Bounds on the strength of the ²B₁ → ²A₁ line of H₂CBr

H₂CBr is planar (yz), with C–Br in that order along the twofold axis z. It has C–H = 1.09 Å, C–Br = 1.86 Å and ∠HCBr = 118°. Ĥ is the Coulomb Hamiltonian of 11 electrons (32 more are frozen) in 9 orbitals: 10a₁² 4b₂² 11a₁² 4b₁² 5b₂² 5b₁¹ of Hartree–Fock (ROHF) in cc-pVDZ, and the 3 virtual combinations closest to the STO-3G space. Its rounded integrals define a finite-basis problem, not the continuum one. Energies are in mEh, with totals counted from E(ROHF) = −2611.362 Eh. The spin-averaged Fock levels are 10a₁ −856 (42% on C), 4b₂ −628 (52% on C), 11a₁ −535 (56% on Br), 4b₁ −444 (94% on Br), 5b₂ −412 (93% on Br), 5b₁ −123 (94% on C), 12a₁ 310 (52% on C), 13a₁ 584 (52% on H) and 6b₂ 668 (53% on H). Percentages are uncertified weights of orbitals on sets of like atoms and, below, of vectors in excitations i → a of the ROHF determinant (only the largest are listed). The active orbitals are then relaxed to minimize the mean energy of the two states below (CASSCF), and keep their names.

ψ₀ is the lowest of 1496 ²B₁ states and ψ₁ the lowest of 1552 ²A₁ states (in C₂v), ω above it. Bound T = |⟨ψ₁|Σx|ψ₀⟩|, with the sum over electrons, in bohr, and this component's oscillator strength f = ⅔ωT² (ω in Eh), given sharp floors under the next level of each symmetry. The trial pairs φ₀, φ₁ start from the determinant with ROHF's occupations and its best combination of single excitations (rank 0/1), and are improved by the Ritz method in their Krylov spaces. Bounds are rounded outwards. Widths are taken from the printed bounds; other table entries, intermediate steps and diagnostics use unrounded values.

As an exception, the bounds on f come from the printed ones on T and ω. The sines s₀ and s₁ and the margin e are rounded up, and the percentage after “at least” down.

ψ₁ is 79% 5b₁ → 12a₁ and 16% 4b₁ → 12a₁. The second levels, rounded down and proved by untimed Cholesky factorizations, are β = 207 for ²B₁ (85% 4b₁ → 5b₁) and 251 for ²A₁ (88% 11a₁ → 5b₁). Filling the highest eigenvalues of x in these orbitals, 0.92, 0.18, 0, 0, 0 and 0, with 11 electrons gives ‖Σx‖ ≤ 2.2.

A trial state with mean energy E and spread σ is within an angle tan θ ≤ σ/(β − E) of its target; call the resulting sines s₀ and s₁. Let t = |⟨φ₁|Σx|φ₀⟩|, and let Δ_j = √(‖Σx φ_j‖² − t²) be the size of whatever else the operator makes of φ_j. Splitting each ψ along and across its φ, Cauchy–Schwarz puts T within e = s₁Δ₀ + s₀Δ₁ + s₀s₁‖Σx‖ of t cos θ₀ cos θ₁.

At Krylov 12, tan θ₀ ≤ 2.682/(207 + 52.5764) and tan θ₁ ≤ 2.952/(251 − 117.8837), so s₀ = 0.0104 and s₁ = 0.0222. There t = 0.1047, Δ₀ = 0.834 (84% 10a₁ → 5b₁ and 6.2% 4b₁ → 12a₁) and Δ₁ = 1.17 (85% 10a₁ → 12a₁ and 5.0% 11a₁ → 12a₁). So e = 0.0222×0.834 + 0.0104×1.17 + 0.0104×0.0222×2.2 ≈ 0.032, and T lies between 0.9997×0.1047 − e and 0.1047 + e, in [0.073, 0.136]. Temple's corrections σ²/(β − E) are 0.0277 and 0.0655, which put ω in [170.394, 170.488] about E₁ − E₀ = 170.4600.
trial pair | dimensions | ms | t | Δ₀ | Δ₁ | s₀ | s₁ | T | ω | f
rank 0/1 | 1/8 | 0.2 | 0.1638 | 0.845 | 1.24 | 0.822 | 0.970 | [0, 3.8] | [−1010, 597] | ≤ 5.8
Krylov 2 | 2/2 | 6 | 0.1460 | 0.833 | 1.19 | 0.359 | 0.633 | [0, 1.6] | [87, 209] | [0, 0.36]
Krylov 4 | 4/4 | 10 | 0.1189 | 0.827 | 1.16 | 0.128 | 0.271 | [0, 0.57] | [159, 175] | [0, 0.038]
Krylov 6 | 6/6 | 13 | 0.1078 | 0.828 | 1.16 | 0.0589 | 0.107 | [0, 0.28] | [168.8, 171.3] | [0, 0.0090]
Krylov 8 | 8/8 | 16 | 0.1039 | 0.831 | 1.17 | 0.0407 | 0.0421 | [0.01, 0.19] | [170.18, 170.85] | [0, 0.0042]
Krylov 12 | 12/12 | 23 | 0.1047 | 0.834 | 1.17 | 0.0104 | 0.0222 | [0.073, 0.136] | [170.394, 170.488] | [0.0006, 0.0022]
Krylov 16 | 16/16 | 30 | 0.1053 | 0.835 | 1.16 | 0.00255 | 0.0119 | [0.092, 0.119] | [170.437, 170.458] | [0.00096, 0.00161]
Krylov 24 | 24/24 | 43 | 0.1055 | 0.835 | 1.16 | 7.66×10⁻⁵ | 0.000597 | [0.1048, 0.1061] | [170.454, 170.455] | [0.001248, 0.001280]

At Krylov 24, 85% of e comes from the upper state's angle alone; the upper state is 133 below its β, and the lower one 260. T's interval, of first order in the errors, is 1.2% of its middle wide, while ω's, of second order, is 0.00059%. This space has no diffuse or outer correlating orbitals, so the real line can lie far from the model's. The starting pair gives f = 0.00310, at least 142% too high.

Varying C–Br, with new orbitals, Krylov 24 gives (omitting any geometry where the exact T or ω is too small, or ψ₁ is far from the starting φ₁):
C–Br | upper state | s₀ | s₁ | T | ω
1.86 Å | 79% 5b₁ → 12a₁ and 16% 4b₁ → 12a₁ | 7.66×10⁻⁵ | 0.000597 | [0.1048, 0.1061] | [170.454, 170.455]
2.20 Å | 72% 5b₁ → 12a₁ and 20% 4b₁ → 12a₁ | 0.000472 | 0.0106 | [0.092, 0.110] | [100.854, 100.865]
2.50 Å | 59% 5b₁ → 12a₁ and 28% 4b₁ → 12a₁ | 0.00143 | 0.0985 | [0, 0.16] | [61.15, 61.63]

The energy ω falls at each step from 1.86 Å to 2.50 Å.